Thermal correlation of the spin-½ Kitaev–Heisenberg model on the honeycomb lattice at T = 30

The infinite honeycomb lattice has sites A and B in each cell (x,y). With a bare letter meaning cell 0, the bonds of type 1 are the translates of A–B; those of type 2 are the translates of A–B(−1,0); those of type 3 are the translates of A–B(0,−1). Each site has Pauli matrices X, Y, Z, and H is the sum of −5 XᵢXⱼ − YᵢYⱼ − ZᵢZⱼ over bonds of type 1, −XᵢXⱼ − 5 YᵢYⱼ − ZᵢZⱼ over bonds of type 2 and −XᵢXⱼ − YᵢYⱼ − 5 ZᵢZⱼ over bonds of type 3. Bound ⟨X₁X₂⟩, where spin 1 is on A and spin 2 is on B, in any equilibrium state at temperature T = 30 that has all of H's symmetries.

Bounds are rounded outwards (lower ones down, upper ones up), unless marked "about". Gaps come from the printed numbers.

In equilibrium no local operator a can lower the free energy, which gives the energy–entropy balance ⟨a†[H,a]⟩/T ≥ ⟨a†a⟩ ln(⟨a†a⟩/⟨aa†⟩). The right side is convex, and so at least its tangent (1 + t)⟨a†a⟩ − c⟨aa†⟩ whenever c ≥ eᵗ.

Number the nearby sites 3 = B(−1,0), 4 = B(0,−1), 5 = A(1,0), 6 = A(0,1). Then [H, X₁] = 2iZ₁Y₂ − 2iY₁Z₂ + 10iZ₁Y₃ − 2iY₁Z₃ + 2iZ₁Y₄ − 10iY₁Z₄ and [H, Z₁] = 10iY₁X₂ − 2iX₁Y₂ + 2iY₁X₃ − 10iX₁Y₃ + 2iY₁X₄ − 2iX₁Y₄, and so on. Symmetry, with complex conjugation, reduces the averages needed below to m₁ = ⟨X₁X₂⟩, m₂ = ⟨Z₁Z₂⟩, m₃ = ⟨X₂X₃⟩ and m₄ = ⟨Z₂Z₃⟩. Each inequality is scaled to whole numbers.

For a lower bound:
a = −iY₂ + X₁Z₂ − iY₁ + Z₁X₂ has ⟨a†a⟩ = 4 − 4m₁ + 8m₂, ⟨aa†⟩ = 4 + 4m₁ and ⟨a†[H,a]⟩ = −32 + 112m₁ − 32m₂ + 64m₃ + 16m₄, and with t = −1/8, c = 23/26 gives −401 + 4201m₁ − 3146m₂ + 832m₃ + 208m₄ ≥ 0.
a = −iY₂ + X₁Z₂ + iY₁ − Z₁X₂ has ⟨a†a⟩ = 4 − 4m₁ − 8m₂, ⟨aa†⟩ = 4 + 4m₁ and ⟨a†[H,a]⟩ = −48 + 128m₁ + 128m₂ − 96m₃ − 16m₄, and with t = −1/8, c = 23/26 gives −609 + 4409m₁ + 4394m₂ − 1248m₃ − 208m₄ ≥ 0.
Added with weights 7, 5, these make −5852 + 51452m₁ − 52m₂ − 416m₃ + 416m₄ ≥ 0. As no m exceeds 1 in size, m₁ ≥ 1242/12863, about 0.097.

For an upper bound:
a = X₁X₂ + Y₁Y₂ + Z₁Z₂ has ⟨a†a⟩ = 3 − 2m₁ − 4m₂, ⟨aa†⟩ = 3 − 2m₁ − 4m₂ and ⟨a†[H,a]⟩ = 80m₁ + 32m₂ − 96m₃ − 16m₄, and with t = 0, c = 1 gives 5m₁ + 2m₂ − 6m₃ − m₄ ≥ 0.
a = −iY₂ − X₁Z₂ − iY₁ − Z₁X₂ has ⟨a†a⟩ = 4 + 4m₁, ⟨aa†⟩ = 4 − 4m₁ + 8m₂ and ⟨a†[H,a]⟩ = 32 + 112m₁ + 32m₂ + 16m₃, and with t = 1/2, c = 5/3 gives 13 − 67m₁ + 108m₂ + 4m₃ ≥ 0.
a = −iY₂ − X₁Z₂ + iY₁ + Z₁X₂ has ⟨a†a⟩ = 4 + 4m₁, ⟨aa†⟩ = 4 − 4m₁ − 8m₂ and ⟨a†[H,a]⟩ = 48 + 128m₁ + 32m₂ + 16m₃, and with t = 1/2, c = 5/3 gives 17 − 63m₁ − 92m₂ + 4m₃ ≥ 0.
Added with weights 7, 5, 6, these make 167 − 678m₁ + 2m₂ + 2m₃ − 7m₄ ≥ 0. As no m exceeds 1 in size, m₁ ≤ 89/339, about 0.263.

Imposing this for every a on k connected sites, at 12 equally spaced t up to ±0.6875, with stationarity and positive density matrices on k + 1 sites, is a semidefinite program. Gaps are relative to a 14-site cluster's uncertified 0.16.
k | shapes of k sites | unknown averages | m₁ ≥ | m₁ ≤ | gap | time
1 | 1 | 2 | −0.254 | 1.000 | 784% | 0.1 s
2 | 1 | 4 | 0.111 | 0.242 | 82% | 0.1 s
3 | 1 | 41 | 0.126 | 0.204 | 49% | 0.9 s

At k = 3, the range is [−0.578, 0.578] without the balance inequalities, [0.126, 0.343] with only the negative t, [0.109, 0.204] with only the positive t, and [0.124, 0.204] with four t up to ±0.5625. Leaving out stationarity changes neither end by as much as 0.001. At other temperatures, with the t spaced to suit, it is [0.038, 0.045] at T = 120, [0.072, 0.094] at T = 60, [0.193, 0.414] at T = 15 and [0.254, 0.578] at T = 15/2.